A one-dimensional mixture of three Bose gases with contact repulsion

Spinless particles fill an infinite line, with ħ = 1, total density 1 and pair potentials λc δ(x − x′). We bound the ground-state energy per particle, E, at λ = 0.02, 0.1, 0.5 and 2.

Species | Density | Mass | c with A | c with B | c with C
A (boson) | 0.1 | 1 | 2 | 2 | 1
B (boson) | 0.2 | 1.25 | 2 | 2 | 2
C (boson) | 0.7 | 4 | 1 | 2 | 4

Bounds on E and e(γ) are rounded outwards (lower ones down, upper ones up). Gaps come from the printed numbers.

A Lieb–Liniger gas of density n, inverse mass μ and coupling g has the energy density μn³e(γ)/2, with γ = g/(μn). Here e rises from γ at weak coupling to π²/3, and is enclosed from its integral equation, at the unrounded γ. The lowest state of any symmetry is bosonic, so this is a lower bound for any set of species that share μ and g. Split H into such pieces, where the μ's of those that hold a species add to at most its 1/mass, and the g's of those that hold a pair to at most its λc. The pieces' energies add to a lower bound.

λ | Piece | n | μ | g | γ | e(γ) ≥ | Energy
0.02 | ABC | 1 | 0.077 | 0.02 | 0.260 | 0.2079 | 0.008004
0.02 | BC | 0.9 | 0.069 | 0.02 | 0.322 | 0.2511 | 0.006315
0.02 | A | 0.1 | 0.923 | 0.02 | 0.217 | 0.1769 | 0.000082
0.02 | C | 0.7 | 0.104 | 0.04 | 0.549 | 0.3959 | 0.007061
So E ≥ 0.02146. Unused coupling: AB 0.02.
0.1 | ABC | 1 | 0.084 | 0.1 | 1.19 | 0.7290 | 0.03062
0.1 | BC | 0.9 | 0.072 | 0.1 | 1.54 | 0.8797 | 0.02309
0.1 | A | 0.1 | 0.916 | 0.1 | 1.09 | 0.6832 | 0.00031
0.1 | C | 0.7 | 0.094 | 0.2 | 3.04 | 1.362 | 0.02196
So E ≥ 0.0759. Unused coupling: AB 0.1.
0.5 | ABC | 1 | 0.11 | 0.5 | 4.55 | 1.689 | 0.0929
0.5 | BC | 0.9 | 0.085 | 0.5 | 6.54 | 1.987 | 0.0616
0.5 | A | 0.1 | 0.89 | 0.5 | 5.62 | 1.864 | 0.0008
0.5 | C | 0.7 | 0.055 | 1 | 26.0 | 2.838 | 0.0268
So E ≥ 0.182. Unused coupling: AB 0.5.
2 | ABC | 1 | 0.19 | 2 | 10.5 | 2.346 | 0.2229
2 | AB | 0.3 | 0.55 | 0.71 | 4.30 | 1.644 | 0.0122
2 | BC | 0.9 | 0.06 | 1.29 | 23.9 | 2.804 | 0.0613
2 | A | 0.1 | 0.26 | 1.29 | 49.6 | 3.040 | 0.0004
So E ≥ 0.296. Unused coupling: AB 1.29, BC 0.71, CC 4.71.

From above, a group of species shares one Lieb–Liniger wavefunction, with μ averaged over its particles and g over its pairs. Groups that overlap are independent, and add the mean field λc n n′ for each two of their species. Separate domains divide the line; n is then the density inside one, and its energy is weighted by its share.

λ | Group | Domain (share) | n | μ | g | γ | e(γ) ≤ | Energy
0.02 | AB | 1 (1) | 0.3 | 13/15 | 0.04 | 0.154 | 0.1298 | 0.001519
0.02 | C | 1 (1) | 0.7 | 0.25 | 0.08 | 0.457 | 0.3394 | 0.014552
Mean field adds 0.007000, so E ≤ 0.02308.
0.1 | AB | 1 (1) | 0.3 | 13/15 | 0.2 | 0.769 | 0.5207 | 0.00609
0.1 | C | 1 (1) | 0.7 | 0.25 | 0.4 | 2.29 | 1.146 | 0.04913
Mean field adds 0.03500, so E ≤ 0.0903.
0.5 | A | 1 (0.8) | 0.125 | 1 | 1 | 8.00 | 2.147 | 0.0017
0.5 | C | 1 (0.8) | 0.875 | 0.25 | 2 | 9.14 | 2.247 | 0.1505
0.5 | B | 2 (0.2) | 1 | 0.8 | 1 | 1.25 | 0.7559 | 0.0605
Mean field adds 0.0438, so E ≤ 0.257.
2 | A | 1 (0.12) | 5/6 | 1 | 4 | 4.80 | 1.736 | 0.0603
2 | B | 2 (0.22) | 10/11 | 0.8 | 4 | 5.50 | 1.848 | 0.1222
2 | C | 3 (0.66) | 35/33 | 0.25 | 8 | 30.2 | 2.896 | 0.2850
So E ≤ 0.468.

Method | λ = 0.02 | λ = 0.1 | λ = 0.5 | λ = 2
E ≥, pieces of one species (0.03 s per λ) | 0.01534 | 0.0520 | 0.110 | 0.140
E ≥, pieces of up to two species (0.05 s) | 0.02106 | 0.0739 | 0.170 | 0.247
E ≥, pieces of up to three species (0.06 s) | 0.02146 | 0.0759 | 0.182 | 0.296
E ≤, all independent | 0.02315 | 0.0911 | 0.306 | 0.921
E ≤, one group | 0.02429 | 0.0993 | 0.309 | 0.542
E ≤, all apart | 0.02682 | 0.1020 | 0.280 | 0.468
E ≤, best grouping | 0.02308 | 0.0903 | 0.257 | 0.468
best gap/upper bound | 7.0% | 16% | 29% | 37%